A particle in a polyiamond of 40 triangles

·· ·· ·· ·· ▲A ▼B ▲C ▼D ▲E ·· ·· ··
·· ▲F ▼G ▲H ▼I ▲J ▼K ▲L ▼M ▲N ▼O ··
·· ▼P ▲Q ▼R ▲S ▼T ▲U ▼V ▲W ▼X ▲Y ▼Z
▼a ▲b ▼c ▲d ▼e ▲f ▼g ▲h ▼i ▲j ▼k ··
·· ·· ·· ▼l ·· ▼m ·· ▼n ·· ·· ·· ··

These equilateral triangles of side 1 are joined along their common edges. Bound the lowest eigenvalue λ₁ of the continuum −∇² with hard walls. Where is the particle?

Bounds are rounded outwards (lower ones down, upper ones up), and the tabulated levels μ are rounded down. Gaps come from the printed bounds.

The area is 10√3, so Faber–Krahn gives λ₁ ≥ 1.048. Along the three lattice directions, chord lengths ℓ are at most (6, 5, 4) in S, T and e; (5, 5, 4) in J and K; (6, 4, 4) in R, U, V, W, X, f, g, h and i. Each chord costs at least π²/ℓ², |∇ψ|² is 2/3 of the three squared derivatives' sum, and no triangle, listed or not, has a smaller Σ1/ℓ² than the first, so λ₁ ≥ (2π²/3)(1/36 + 1/25 + 1/16) ≥ 0.8571.

Crouzeix–Raviart functions are linear on each triangle and match only at edge midpoints. Their lowest level μ obeys μu = 16u − 4s, where s sums u over the other edges of an edge's two triangles. By Collatz–Wielandt, the largest s/u for any positive u on the 49 inner edges bounds μ from below:

edge | u | s | s/u ≤
AB | 17 | 36 + 26 = 62 | 3.648
AI | 36 | 17 + 51 + 66 = 134 | 3.723
BC | 26 | 17 + 25 + 52 = 94 | 3.616
CD | 25 | 26 + 52 + 15 = 93 | 3.720
CK | 52 | 26 + 25 + 73 + 70 = 194 | 3.731
DE | 15 | 25 + 31 = 56 | 3.734
EM | 31 | 15 + 59 + 41 = 115 | 3.710
FG | 12 | 11 + 32 = 43 | 3.584
FP | 11 | 12 + 27 = 39 | 3.546
GH | 32 | 12 + 51 + 55 = 118 | 3.688
HI | 51 | 36 + 32 + 55 + 66 = 189 | 3.706
HR | 55 | 32 + 51 + 51 + 70 = 204 | 3.710
IJ | 66 | 36 + 51 + 73 + 84 = 244 | 3.697
JK | 73 | 52 + 66 + 84 + 70 = 272 | 3.727
JT | 84 | 66 + 73 + 84 + 89 = 312 | 3.715
KL | 70 | 52 + 73 + 59 + 77 = 261 | 3.729
LM | 59 | 31 + 70 + 77 + 41 = 219 | 3.712
LV | 77 | 70 + 59 + 85 + 73 = 287 | 3.728
MN | 41 | 31 + 59 + 22 + 41 = 153 | 3.732
NO | 22 | 41 + 41 = 82 | 3.728
NX | 41 | 41 + 22 + 55 + 35 = 153 | 3.732
PQ | 27 | 11 + 51 + 36 = 98 | 3.630
QR | 51 | 55 + 27 + 36 + 70 = 188 | 3.687
Qc | 36 | 27 + 51 + 21 + 35 = 134 | 3.723
RS | 70 | 55 + 51 + 84 + 70 = 260 | 3.715
ST | 84 | 84 + 70 + 70 + 89 = 313 | 3.727
Se | 70 | 70 + 84 + 50 + 57 = 261 | 3.729
TU | 89 | 84 + 84 + 85 + 78 = 331 | 3.720
UV | 85 | 77 + 89 + 78 + 73 = 317 | 3.730
Ug | 78 | 89 + 85 + 60 + 57 = 291 | 3.731
VW | 73 | 77 + 85 + 55 + 55 = 272 | 3.727
WX | 55 | 41 + 73 + 55 + 35 = 204 | 3.710
Wi | 55 | 73 + 55 + 46 + 31 = 205 | 3.728
XY | 35 | 41 + 55 + 14 + 17 = 127 | 3.629
YZ | 14 | 35 + 17 = 52 | 3.715
Yk | 17 | 35 + 14 + 13 = 62 | 3.648
ab | 6 | 21 | 3.500
bc | 21 | 36 + 6 + 35 = 77 | 3.667
cd | 35 | 36 + 21 + 50 + 23 = 130 | 3.715
de | 50 | 70 + 35 + 23 + 57 = 185 | 3.700
dl | 23 | 35 + 50 = 85 | 3.696
ef | 57 | 70 + 50 + 60 + 32 = 212 | 3.720
fg | 60 | 78 + 57 + 32 + 57 = 224 | 3.734
fm | 32 | 57 + 60 = 117 | 3.657
gh | 57 | 78 + 60 + 46 + 28 = 212 | 3.720
hi | 46 | 55 + 57 + 28 + 31 = 171 | 3.718
hn | 28 | 57 + 46 = 103 | 3.679
ij | 31 | 55 + 46 + 13 = 114 | 3.678
jk | 13 | 17 + 31 = 48 | 3.693

So μ ≥ 16 − 4×56/15 = 16/15, from DE and fg. Liu's bound 1/λ₁ ≤ 1/μ + (0.1893h)² allows for what such functions miss on triangles of side h. With h = 1 it gives λ₁ ≥ 1.027. From above, take a continuous piecewise linear ψ with these values on the lattice with h = 1/2, where dots lie on the wall:

                     ·   ·   ·   ·   ·
                   ·   4   6   6   4   ·
         ·   ·   ·   7  11  12  10   6   ·   ·   ·
       ·   3   5  10  14  16  16  13   8   3   ·
     ·   2   6  11  15  18  19  17  13   7   ·   ·   ·
       ·   4   9  13  17  19  18  15  10   5   1   ·
 ·   ·   ·   5   9  13  15  15  14  11   7   3   ·
   ·   0   2   5   7   9   9   9   8   5   3   ·
     ·   ·   ·   2   ·   3   ·   3   ·   ·   ·
               ·   ·   ·   ·   ·   ·
                 ·       ·       ·

With Σψ² = 6348 and Σψψ′ = 17407 over neighbouring pairs, λ₁ ≤ 32(19044 − 17407)/(19044 + 17407) ≤ 1.438. On finer meshes, the same two methods give:

h | edges | μ | lower | upper | gap/upper | time
1/2 | 218 | 1.254 | 1.240 | 1.426 | 13% | 20 ms
1/4 | 916 | 1.300 | 1.296 | 1.365 | 5.1% | 40 ms
1/8 | 3752 | 1.317979 | 1.317 | 1.344 | 2.0% | 0.1 s
1/16 | 15184 | 1.325 | 1.324 | 1.336 | 0.90% | 1.4 s (also bounding λ₂ to λ₅)

Given λ₂ ≥ 2.73 from the last mesh, Lehmann–Goerisch with 3705 quartic functions narrows this to 1.329975 ≤ λ₁ ≤ 1.330021.

From the largest down, the probabilities in the best trial state, and in brackets those of the Crouzeix–Raviart eigenvector at h = 1 (both uncertified), are T 9.9% (8.9%), U 9.3% (8.8%), V 8.6% (7.7%), J 8.0% (6.7%), L 7.1% (6.0%), S 6.7% (6.7%), K 6.6% (5.3%), W 4.7% (4.7%), g 4.5% (5.4%), R 4.0% (4.0%), I 3.4% (3.2%), e 3.3% (4.2%) and the other 28 together 23.9% (28.4%).